The mixture A₃B₂ in a three-dimensional trap, with Gaussian forces

Three bosons A of mass 1 and two bosons B of mass 6 move in ℝ³, each with p²/2m + ½mx² (ħ = ω = 1). A pair at distance r has V = exp(−r²) for AA, V = exp(−r²) for AB and V = exp(−r²) for BB. E is the ground-state energy.

Bounds, including those on the pairs' levels, are rounded outwards (lower ones down, upper ones up). The gap and its percentage come from the printed numbers.

The total mass is 3 + 12 = 15. Post's identity makes H − 3/2 a sum of pair terms ½wp² + ½kr² + V, with k = mm′/15 and w = (m + m′)²/(15mm′). Bazley's projection certifies their levels.
pair | number | k | w | √(wk) | first order | level ≥
AA | 3 | 1/15 | 4/15 | 0.1333 | 0.2000 + 0.1925 | 0.3062
AB | 6 | 2/5 | 49/90 | 0.46667 | 0.7000 + 0.3136 | 0.9598
BB | 1 | 12/5 | 4/15 | 0.8000 | 1.2000 + 0.6495 | 1.8211
So E ≥ 1.5 + 3 × 0.3062 + 6 × 0.9598 + 1.8211 = 9.9985.

The internal kinetic energy of A₃ and B₂ can be reshared, since any normalized mix of pᵢ − P/N, pⱼ − P′/N′ and two species' relative momentum is conjugate to r, with P and P′ their total momenta. A share s from N bosons of total mass M gives like pairs w = 4s/M, and n unlike pairs √w = Σ√(s(N − 1)²/Mn) + √((M + M′)²/15MM′n). A gives 0.21 (was 1/5) to AA and 0.79 (was 4/5) to AB; B gives 0.18 (was 1/5) to AB and 0.82 (was 4/5) to BB (0.21 s to optimize).
pair | w, rounded down | √(wk) | first order | level ≥
AA | 0.21 × 4/3 ≥ 0.28000 | 0.1366 | 0.2049 + 0.1878 | 0.3100
AB | [√(0.79 × 2/9) + √(0.18 × 1/72) + √(5/72)]² ≥ 0.53658 | 0.46328 | 0.6949 + 0.3154 | 0.9560
BB | 0.82 × 1/3 ≥ 0.27333 | 0.8099 | 1.2149 + 0.6465 | 1.8331
Now E ≥ 1.5 + 3 × 0.3100 + 6 × 0.9560 + 1.8331 = 9.9991.

From above take exp(−½Σar²), with a = 0.025 for AA, 0.3 for AB and 1.9 for BB. A pair has ⟨r²⟩ = (3/2)R and ⟨exp(−r²)⟩ = (1 + R)^(−3/2), where R is its resistance in a network of conductances a. Modes within A have stiffness 3 × 0.025 + 2 × 0.3 = 0.675 and within B have stiffness 3 × 0.3 + 2 × 1.9 = 4.7. Energies are rounded up.
pair | R | (3/4)a(1/m + 1/m′) | (3/4)kR | ⟨V⟩ | all such pairs
AA | 2/0.675 ≈ 2.963 | 0.0375 | 0.1482 | 0.1268 | 0.9375
AB | (2/3)/0.675 + (1/2)/4.7 + 1/1.800 ≈ 1.6496 | 0.2625 | 0.4949 | 0.2319 | 5.9358
BB | 2/4.7 ≈ 0.42553 | 0.4750 | 0.7660 | 0.5876 | 1.8286
With the centre of mass, E ≤ 10.2019.

So 9.9991 ≤ E ≤ 10.2019. The gap 0.2028 is 8.6% of the trial state's Σ|⟨V⟩| = 2.36, and resharing gained little. Gaussians of the unrounded widths overshoot the reshared levels by totals of 0.1076 for AA, 0.0886 for AB and 0.0022 for BB, leaving 0.0044 for the trial state's extra kinetic energy and rounding.

Changing only AB gives:
V for AB | A's share to AB | Post | reshared | upper
−exp(−r²) | 0.93 | 6.220 | 6.356 | 6.737
0.5 exp(−r²) | 0.83 | 9.296 | 9.299 | 9.470
2 exp(−r²) | 0.76 | 11.032 | 11.036 | 11.477